Fermions at fillings 2/7, 4/9 and 3/5 of the lowest Landau level, with V₁ = 1, V₃ = 1 and V₇ = 0.3

Spin-polarized fermions on the infinite plane are confined to the lowest Landau level, with ν particles per flux quantum. A pair with relative angular momentum m costs Vₘ, with V₁ = 1, V₃ = 1 and V₇ = 0.3, and all others zero. We bound e, the least energy per particle, in this projected model.

Bounds are rounded outwards: lower ones down, and upper ones (the trial states' energies) up. Gaps and percentages come from the printed numbers.

The guiding centres Rⱼ have a structure factor s = ⟨|Σⱼ exp(ik·Rⱼ)|²⟩/N ≥ 0, averaged over angles and without the mean density's peak. Write x = k² and [f] = ∫s f exp(−x/2) dx. A particle has on average aₘ = 2ν − 2(−1)ᵐ + [Lₘ] ≥ 0 partners of relative angular momentum m, with Laguerre's Lₘ(x). The statistics make aₘ = 0 for even m. Pairs of holes can't be negative in number either, so aₘ ≥ 8 − 4/ν for odd m. With U = L₁ + L₃ + 0.3L₇ = 23/10 − (61/10)x + (93/20)x² − (23/12)x³ + (7/16)x⁴ − (21/400)x⁵ + (7/2400)x⁶ − (1/16800)x⁷, e = ½ΣVₘaₘ = 2.3ν + 2.3 + [U]/2. Since s ≥ 0, any W ≤ U has [W] ≤ [U]. A certificate is a W whose moment the constraints bound from below. Interval arithmetic proves each inequality for all x > 0.

Those are the pair constraints. For three-fermion operators O, ⟨O†O + OO†⟩ ≥ 0 gives matrix conditions on the same unknowns. T2 is for a pair with odd m and a hole with angular momentum j about it, up to some m + j. Its diagonal is aₘ/4 + [ψ] ≥ 1, where ψ = 2(i!/(i + l)!) xˡ Lᵢ⁽ˡ⁾(x)² exp(−x/2), i = min(m, j) and l = |m − j|. T1 is for three particles, up to some total angular momentum, and starts with 3a₁ + a₃ ≥ 16 − 16/(3ν).

ν = 2/7. No short certificate was found that gains much.

ν = 4/9. Use T2 for m = 1 and j = 2, with ψ = x(2 − x)² exp(−x/2). The optimum with pair constraints alone violates it, with a₁/4 + [ψ] = 0.915.
W = −0.01L₀ + 0.997L₁ − 0.006L₂ + 0.997L₃ − 0.002L₄ − 0.001L₆ + 0.3L₇ − 0.001L₈ − 0.001L₁₀ + 0.004ψ = 2.273 − 6.044x + 9.185x²/2 − 11.293x³/6 + 10.203x⁴/24 − 5.986x⁵/120 + 1.861x⁶/720 − 0.172x⁷/5040 − 0.046x⁸/40320 + 0.01x⁹/362880 − 0.001x¹⁰/3628800 + 0.004ψ ≤ U

x | 0.5 | 1 | 1.5 | 2 | 3 | 4 | 8.5 | 15
U | 0.199 | −0.679 | −1.008 | −1.134 | −1.224 | −1.155 | −27.14 | −178
W | 0.192 | −0.680 | −1.009 | −1.136 | −1.226 | −1.161 | −27.15 | −178

So [W] = −23933/4500 + 0.665a₃ + 0.3a₇ + 0.004(a₁/4 + [ψ] − 1) + 0.332(3a₁ + a₃ − 4), and e ≥ 299/90 − 23933/9000 = 0.663.

ν = 3/5. Use T2 for m = 1 and j = 2, with ψ = x(2 − x)² exp(−x/2). The optimum with pair constraints alone violates it, with a₁/4 + [ψ] = 0.931.
W = −1.96L₀ + 0.27L₁ − 1.06L₂ + 0.44L₃ − 0.17L₄ + 0.02L₆ + 0.31L₇ + 1.08ψ = −2.15 − 1.08x + 6.05x²/2 − 11.01x³/6 + 10.98x⁴/24 − 6.63x⁵/120 + 2.19x⁶/720 − 0.31x⁷/5040 + 1.08ψ ≤ U

x | 0.5 | 1 | 1.8 | 4.1 | 7 | 10.1 | 15
U | 0.199 | −0.679 | −1.096 | −1.144 | −7.774 | −66.94 | −178
W | −1.190 | −0.980 | −1.105 | −1.166 | −8.117 | −67.22 | −187

So [W] = −3.72 + 0.44(a₃ − 4/3) + 0.31(a₇ − 4/3) + 1.08(a₁/4 + [ψ] − 1), and e ≥ 3.68 − 1.86 = 1.82.

Upper bounds come from Hartree–Fock states. Uniform occupation gives 2νΣVₘ, and each density wave adds its direct energy less its exchange. Laughlin's 1/p state has aₘ = 0 for m < p, so its energy is at most the largest that the constraints then allow. One crystal that converged poorly is left out.

State | ν = 2/7 | ν = 4/9 | ν = 3/5
uniform occupation | 1.315 | 2.05 | 2.760
stripes | 0.835 (period 4.4) | 1.60 (period 5.5) | 2.451 (period 5.4)
triangular Wigner crystal | 0.768 | 1.76 | 2.523 (of holes)
triangular crystal of 2-particle bubbles | 0.752 | 1.58 | 2.405 (of holes)
triangular crystal of 3-particle bubbles | 1.084 | 1.65 | 2.487 (of holes)
Laughlin fluid | 1.946 (1/3 with quasiholes) | – | –
triangular crystal of 4-particle bubbles | – | 1.74 | 2.592 (of holes)
domains of Laughlin's 1/3 and 2/3 | – | 2.61 | 3.126

Optimized lower bounds follow, first from the pair constraints up to a given m, and last with one group of them left out.

Constraints | ν = 2/7 | ν = 4/9 | ν = 3/5 | Time
m ≤ 7 | 0 | 0.45 | 1.713 | 0.04 s
m ≤ 11 | 0 | 0.53 | 1.757 | 0.05 s
m ≤ 15 | 0 | 0.60 | 1.798 | 0.07 s
m ≤ 19 | 0 | 0.60 | 1.802 | 0.1 s
pairs and T1 to 15 | 0 | 0.84 | 1.894 | 0.2 s
pairs and T2 to 4 | 0 | 0.64 | 1.835 | 0.1 s
pairs and T2 to 10 | 0.110 | 0.96 | 1.982 | 0.5 s
pairs and T1 to 15 and T2 to 16 | 0.134 | 1.01 | 2.015 | 1.5 s
m ≤ 19 without aₘ ≥ 0 | −0.898 | 0.32 | 1.802 | –
m ≤ 19 without hole pairs | – | – | 1.546 | –

With gaps relative to the best trial energy:
At ν = 2/7, 0.134 ≤ e ≤ 0.752 (82%); T1 and T2 close 18% of the gap that pairs leave.
At ν = 4/9, 1.01 ≤ e ≤ 1.58 (36%); T1 and T2 close 42% of the gap that pairs leave.
At ν = 3/5, 2.015 ≤ e ≤ 2.405 (16%); T1 and T2 close 35% of the gap that pairs leave.

The first amplitudes at the relaxations' optima are uncertified, and 0 means under 0.0005. They're left out for ν = 2/7.

m | 1 | 3 | 5 | 7
ν = 4/9: aₘ with pair constraints | 1.22 | 0 | 4.79 | 0
with T1 and T2 | 1.41 | 0.37 | 3.26 | 0.82
in the best trial state | 1.26 | 1.22 | 1.98 | 2.27
ν = 3/5: aₘ with pair constraints | 1.87 | 1.33 | 4.62 | 1.33
with T1 and T2 | 2.15 | 1.39 | 3.47 | 1.65
in the best trial state | 2.10 | 1.90 | 2.46 | 2.70